Sum-rule bounds on the polarizability of Si¹²⁺ (1¹S)

Si¹²⁺ has H = −½∇₁² − ½∇₂² − 14/r₁ − 14/r₂ + 1/r₁₂, in atomic units, in the continuum, with a fixed nucleus. ψ is its lowest ¹S state, 1¹S. With s = |⟨n|z₁ + z₂|ψ⟩|² for each state n at ω above ψ, bound α = 2Σs/ω through the sums m_k = Σsωᵏ, using Hylleraas trial functions φ: exponentials times polynomials in r₁, r₂ and r₁₂, integrated in interval arithmetic. Bounds are rounded outwards. Widths are taken from the printed bounds; other table entries, intermediate steps and diagnostics use unrounded values.

Temple's L and the gap G are rounded down. The table's values of τ and the margin after “within” are rounded up.

Dropping the repulsion lowers every level, so the second ¹S level of Si¹²⁺ is above the bare 1s2s energy, β = −98(1 + 1/4) = −245/2 = −122.5. The 252-term function has the energy U = −187.407049979 and variance 0.0005105, so Temple gives L = U − 0.0005105/64.91 ≈ −187.40705785.

With R the sum of the two position vectors and P the total momentum, m₀ = ⟨R²⟩/3, m₁ = 1 and m₂ = ⟨P²⟩/3. φ = exp(−ζ(r₁ + r₂)), with ζ = 219/16, has E = −ζ² ≈ −187.347656, so by Eckart its angle to the 1¹S state has tan θ ≤ τ = √((E − L)/(β − E)) = √(0.059402/64.848) ≈ 0.03027. Expanding ⟨ψ|A|φ⟩ about either state shows that their means differ by at most τ(Δ + Δ_ψ), with Δ and Δ_ψ the standard deviations of A in φ and ψ. For A ≥ 0, Cauchy–Schwarz also gives Weinhold's ⟨A⟩ ≥ (a − τΔ)²/(a(1 + τ²)). The gap limits Δ_ψ: Aψ holds the excitation energy ½⟨|∇A|²⟩, so Δ_ψ² ≤ ⟨|∇A|²⟩/(2(β − U)). For A = R², φ has the mean a = 6/ζ² ≈ 0.03203 and mean square 75/ζ⁴ ≈ 0.002137, so Δ = 0.03333. Here |∇A|² = 8A, so Δ_ψ² ≤ 0.06163X for the unknown X = ⟨A⟩. Then X ≤ 0.03303 + 0.007513√X, and X ≤ 0.03443. From below, ⟨A⟩ ≥ (0.03203 − 0.03027×0.03333)²/(0.03203×1.0009) ≈ 0.03001.

Half of the kinetic energy T binds each electron by at most 196, so T ≤ 2(H + 392). The error δ = φ − ψ cos θ has ‖δ‖² = sin²θ and carries all of φ's excess energy, so ⟨δ|T|δ⟩ ≤ 2(0.0594 + 0.000915×204.6) ≈ 0.494. For A ≥ 0, √⟨A⟩ obeys the triangle inequality. For A = P², φ has the mean a = 2ζ² ≈ 374.7. A ≤ 4T, so cos θ √⟨A⟩ is within √(4×0.493) ≈ 1.41 of √a = 19.36, and ⟨A⟩ lies in [322, 432].

Each row takes the same L, and all terms up to a total degree, with the exponents (14, 14) from degree 1 and (17, 17) from degree 6. The coefficients minimize E, but at degree 1 they are then rounded to two digits:
degree | terms | seconds | E − L | τ | ⟨R²⟩ in φ | in ψ | ⟨P²⟩ in φ | in ψ
0 | 1 | 0.78 (mostly shared set-up) | 0.0594 | 0.0303 | 0.03203 | [0.0300, 0.0345] | 374.7 | [322, 432]
1 | 3 | 0.082 | 0.0113 | 0.0133 | 0.03177 | [0.0308, 0.0329] | 379.4 | [355, 404]
2 | 7 | 0.10 | 0.000832 | 0.00359 | 0.03218 | [0.03193, 0.03246] | 378.4 | [371, 385]
3 | 13 | 0.13 | 0.000190 | 0.00171 | 0.03215 | [0.03203, 0.03229] | 378.3 | [375.2, 381.5]
4 | 22 | 0.25 | 5.65×10⁻⁵ | 0.000933 | 0.032151 | [0.03208, 0.03223] | 378.32 | [376.6, 380.1]
6 | 50 | 1.1 | 9.15×10⁻⁶ | 0.000376 | 0.032151 | [0.032125, 0.032181] | 378.31 | [377.6, 379.0]
8 | 95 | 2.5 | 8.08×10⁻⁶ | 0.000353 | 0.032151 | [0.032127, 0.032179] | 378.31 | [377.6, 379.0]
12 | 252 | 16 | 7.87×10⁻⁶ | 0.000349 | 0.032151 | [0.032127, 0.032179] | 378.31 | [377.6, 379.0]

By the last row, m₀ lies in [0.010709, 0.010727] and m₂ ≤ 126.4. Cauchy–Schwarz gives Kirkwood's α ≥ 2m₀²/m₁ ≥ 0.0002293. Temple's bound on 2¹P, −119.0170, shows that every ω ≥ G = 68.39, so α ≤ 2m₀/G ≤ 0.0003137 (Unsöld). Better, summing s(ω − G)(ω − x)²/ω ≥ 0 gives α ≤ 2[m₂ − (G + 2x)m₁ + x(x + 2G)m₀]/(Gx²), which at x = 220 is 2[126.3 − 508.4 + 841.9]/3.310×10⁶ ≈ 0.0002779.

The line to 2¹P, enclosed with both states' largest functions, has s in [0.005477, 0.005556] at ω = 68.39, and supplies [0.0001601, 0.0001625]. Removing it leaves m₀ in [0.005153, 0.005249], m₁ in [0.6200, 0.6254] and m₂ ≤ 101, all above the bare 1s3p level, at G = 78.51. The same two inequalities, on the unrounded values, then put α in [0.000245, 0.000275].

The result, [0.000245, 0.000275], is 12% of its middle wide, while m₀ is known to 0.17%. Solving the first-order equation in a basis of P functions gives 0.000260 (uncertified).